Is there a complete gap above band 2 of a rectangular lattice with plane group p2mg?

An atom in the infinite continuum has H = −∇² + V with

V = −6 sin x sin y + 4 cos 2x cos y.

The coordinates are the phases bᵢ·r of the cell's reciprocal basis, so ∇² = ∂x² + 1.5∂y², with energies in units of ħ²b₁²/2m. Reciprocal vectors G = (h, j) have integer entries, and |G|² = h² + 1.5j². Bound Δ = min E₃(k) − max E₂(k), over the whole Brillouin zone of the primitive cell.

Bounds are rounded outwards (lower ones down, upper ones up), and squared distances are rounded up. Percentages and bounds on Δ come from the printed numbers, unless marked “before rounding” or “by slope”.

Term by term V ≥ −(6×1 + 4×1) = −10, and subdividing the cell proves V ≥ v = −7.22. Treated as separate oscillators (uncertified), the wells give Δ ≈ 2.4.

well at (in units of π) | per primitive cell | V | curvatures κ | quanta √(2κ) | lowest level
(1/2, 0.31) | 2 | −7.21 | 10.8, 13.9 | 4.65, 5.27 | −2.25
(0, 1) | 2 | −4.00 | 2.11, 19.9 | 2.05, 6.31 | 0.18

Symmetry and time reversal leave 1/4 of the zone, a quadrilateral with corners Γ = (0, 0), X = (1/2, 0), Y = (0, 1/2) and S = (1/2, 1/2), where |k|² ≤ 5/8. Plane waves up to a cutoff give upper bounds. On the rest H(k) ≥ d(G) = (|G| − |k|max)² − 7.22. If every d exceeds −0.4, subtracting Σ V|G⟩⟨G|V/(d + 0.4) over them (Schur) gives a lower matrix, whose levels below −0.4 are lower bounds at every k. Where a coarse search puts the edges, the two matrices give:

G² up to | waves | least d | E₂ at Γ | E₃ at Γ
4 | 11 | (√5.5 − 0.791)² − 7.22 ≈ −4.8 | ≤ −2.00, no lower bound | ≤ 0.15, no lower bound
9 | 23 | (√10 − 0.791)² − 7.22 ≈ −1.6 | ≤ −2.65, no lower bound | ≤ −0.43, no lower bound
17.5 | 51 | (√22 − 0.791)² − 7.22 ≈ 8.0 | [−2.897, −2.866] | [−0.673, −0.640]
38.5 | 103 | (√40 − 0.791)² − 7.22 ≈ 23.4 | [−2.87745, −2.87737] | [−0.65242, −0.65238]

With 103 waves, the symmetry points and corners show that Δ ≤ −0.65 + 2.88 = 2.23:

k | levels for V = 0 | lower bands, roughly | E₂ | E₃
Γ | 0, 1 (×2) | −3.0 | [−2.88, −2.87] | [−0.66, −0.65]
X | 1/4 (×2), 7/4 (×4) | −2.9 | [−2.92, −2.91] | [−0.52, −0.51]
Y | 3/8 (×2), 11/8 (×4) | −2.9 | [−2.92, −2.91] | [−0.62, −0.61]
S | 5/8 (×4) | −2.9 | [−2.92, −2.91] | [−0.57, −0.56]

In between, use that H(k) − |k|² is affine in k. Cut the domain into six cells and freeze the two lowest states of each centre. Their top Ritz value is at least E₂ and convex in k, so the corners prove E₂ ≤ −2.80:

corners | top Ritz value there
Γ, (0, 1/4), (1/4, 1/4) | −2.82, −2.86, −2.85
Γ, (1/4, 0), (1/4, 1/4) | −2.83, −2.87, −2.84
(0, 1/4), Y, (1/4, 1/4) | −2.87, −2.86, −2.85
(1/4, 0), X, (1/4, 1/4) | −2.87, −2.87, −2.84
(1/4, 1/4), Y, S | −2.85, −2.83, −2.83
(1/4, 1/4), X, S | −2.86, −2.81, −2.80

For E₃, cut the domain afresh, and in each cell add to the lower matrix a large multiple of the projector on the centre's two lowest states. That has rank two, so the least eigenvalue μ is still at most E₃. For any point c, μ − |k − c|² is concave in k, so its least value at the corners bounds the whole cell. With rounded entries this gives E₃ ≥ −0.71:

corners | μ there | c | squared distance to c | least difference
Γ, (0, 1/4), (1/4, 1/4) | −0.66, −0.65, −0.63 | (0.08, 0.11) | 0.03, 0.04, 0.06 | −0.69
Γ, (1/4, 0), (1/4, 1/4) | −0.68, −0.62, −0.62 | (0.08, 0.08) | 0.02, 0.04, 0.08 | −0.70
(0, 1/4), Y, (1/4, 1/4) | −0.65, −0.63, −0.64 | (0.1, 0.35) | 0.03, 0.05, 0.04 | −0.68
(1/4, 0), X, (1/4, 1/4) | −0.62, −0.54, −0.63 | (0.25, 0.14) | 0.03, 0.10, 0.02 | −0.65
(1/4, 1/4), Y, S | −0.62, −0.66, −0.61 | (0.2, 0.48) | 0.09, 0.05, 0.10 | −0.71
(1/4, 1/4), X, S | −0.63, −0.56, −0.62 | (0.48, 0.29) | 0.06, 0.13, 0.07 | −0.69

Conversely, E₂ ≥ −2.87745 at Γ and E₃ ≤ −0.65238 there too, so Δ ≤ 2.22507. The slack is the distance to that, as a share of its size. Now bisect the worst cell repeatedly, each half keeping its parent's bound if that is better. Here the corner values and distances aren't rounded. For comparison, the last column uses only that √(E + 7.22) has slope at most 1 in k, with at least as many cells.

cells | max E₂ ≤ | min E₃ ≥ | Δ ≥ | slack | time | Δ ≥, by slope
2 + 2 | −2.66 | −0.86 | 1.80 | 19% | 23 ms | −1.82
6 + 6 | −2.80 | −0.70 | 2.10 | 5.6% | 90 ms | −0.24
24 + 24 | −2.8687 | −0.6529 | 2.2158 | 0.42% | 0.4 s | 0.98
100 + 24 | −2.87732 | −0.65281 | 2.22451 | 0.025% | 0.9 s | 1.63

So 2.22451 ≤ Δ ≤ 2.22507, and the gap is complete. Before rounding, the cutoff's uncertainty in the two levels behind the upper bound makes up 19% of this interval. Discarding the cells whose bounds rule them out puts the maximum within 0.12 of Γ, up to symmetry. The oscillator estimate is about 1.1 times the gap.

The same proof at other depths gives:

V scaled by | max E₂ | min E₃ | Δ
0.25 | [0.35, 0.36] | [0.77, 0.78] | [0.41, 0.43]
0.5 | [−0.63, −0.62] | [0.46, 0.47] | [1.08, 1.10]
0.75 | [−1.72, −1.70] | [−0.06, −0.05] | [1.64, 1.67]
1 | [−2.87745, −2.87732] | [−0.65281, −0.65238] | [2.22451, 2.22507]